Random springs in a harmonic ABAB chain: the zero-point energy

Atoms of mass 1 (A) and 2 (B) on the infinite ABAB chain (sites of two types alternate) have one displacement x each. An A site (1/2 of all) has 2 neighbours, and a B site has 2 neighbours. A bond costs ½K(x_i − x_j)², with K = 1, and each site has a tether x². Independently, with probability 1/2, each bond has its stiffness multiplied by 4.
Bound the quantum ground-state energy per atom, e, with ħ = 1.

Bounds and ranges, including those in percent, are rounded outwards (lower ends down, upper ends up). Gaps and other percentages come from the printed bounds.

Let ξ = 1 or 4 be the factor on a bond's stiffness, so that ξ_k = ⟨ξᵏ⟩ = 5/2, 17/2, 65/2, 257/2. With D the force-constant matrix in mass-weighted coordinates, e = ½ tr √D per atom. This is 0.839759 to 0.839760 if every ξ = 1, and 1.285826 to 1.285827 if every ξ = 4. It is jointly concave in the ξ's and, as a trace norm, jointly convex in their square roots. By Jensen's inequality, the uniform crystal with ξ = 5/2 gives e ≤ 1.0888, and that with ξ = 9/4 = ⟨√ξ⟩² gives e ≥ 1.0518. Raising one ξ lowers D^(−1/2), and with it the slope of e in any other, so e is also concave in the probability. Two pure domains thus give e ≥ 1/2 × 0.839759 + 1/2 × 1.285826 ≥ 1.0627.

At most μ₀ = 1 mode per atom can have ω > 0. The moments μ_k = tr Dᵏ per atom are sums over closed walks on the springs. Staying on one has the weight K(1/m_i + 1/m_j), and stepping to another at the same atom ±K/m (a tether is a spring with one end fixed). Using one bond j times brings a factor ξ_j:
μ₁ = 3/2 + (3/2)ξ₁ = 21/4
μ₂ = 5/2 + 5ξ₁ + (9/4)ξ₂ + (5/4)ξ₁² = 671/16
μ₃ = 9/2 + (27/2)ξ₁ + (45/4)ξ₂ + (27/4)ξ₁² + (27/8)ξ₃ + (45/8)ξ₁ξ₂ = 12969/32
μ₄ = 17/2 + 34ξ₁ + (79/2)ξ₂ + (51/2)ξ₁² + (45/2)ξ₃ + (79/2)ξ₁ξ₂ + (81/16)ξ₄ + (45/4)ξ₁ξ₃ + (107/16)ξ₂² + ξ₁²ξ₂ = 272649/64

Now 2e sums ω over the modes, and μ_k sums ω²ᵏ. By Hölder's inequality, e ≤ ½√(μ₀μ₁) ≤ 1.1457 and e ≥ ½√(μ₁³/μ₂) ≥ 0.9287. Polynomials that are nonnegative for ω ≥ 0 and have no odd power beyond ω, summed over the modes, do better:
(ω − 1.5)²(ω − 3)²(ω² + 9ω + 24.75) = ω⁶ − 27ω⁴ + 379.6875ω² − 820.125ω + 501.1875 ≥ 0, so 1640.25e ≤ 501.1875μ₀ + 379.6875μ₁ − 27μ₂ + μ₃, or e ≤ 1.0776.
ω(ω − 2)²(ω − 3)²(31ω³ + 310ω² + 1111ω + 1500) = 31ω⁸ − 842ω⁶ + 8623ω⁴ − 50004ω² + 54000ω ≥ 0, so 108000e ≥ 50004μ₁ − 8623μ₂ + 842μ₃ − 31μ₄, or e ≥ 1.0192.

Such polynomials with n double roots need the moments up to μ_2n, and the best roots are Gauss nodes. The moments are exact, from an expansion in the fluctuations of ξ with the listed number of terms.
n | μ_2n/μ_(2n−1) | terms | e ≥ | e ≤ | gap/upper bound | seconds from n − 1 to n
2 | 10.5 | 48 | 1.034 | 1.076 | 3.9% | 0.003
3 | 11.4 | 128 | 1.0610 | 1.0700 | 0.84% | 0.003
4 | 11.8 | 312 | 1.06704 | 1.06905 | 0.19% | 0.004
5 | 12.1 | 712 | 1.06847 | 1.06894 | 0.044% | 0.007
6 | 12.3 | 1568 | 1.068767 | 1.068910 | 0.013% | 0.01
8 | 12.5 | 7072 | 1.068894 | 1.068904 | 0.00094% | 0.04
In all, 1.068894 ≤ e ≤ 1.068904.

The random mixture lies 0.574% to 0.576% above two pure domains. At other probabilities, with n = 15:
probability | μ₁ | μ₂ | e ≥ | e ≤ | excess over domains
0.1 | 3.45 | 16.7375 | 0.886480 | 0.886481 | 0.238% to 0.240%
0.25 | 4.125 | 25.765625 | 0.955744 | 0.955745 | 0.469% to 0.470%
0.75 | 6.375 | 59.515625 | 1.179015 | 1.179016 | 0.400% to 0.401%
0.9 | 7.05 | 70.7375 | 1.243517 | 1.243518 | 0.185% to 0.186%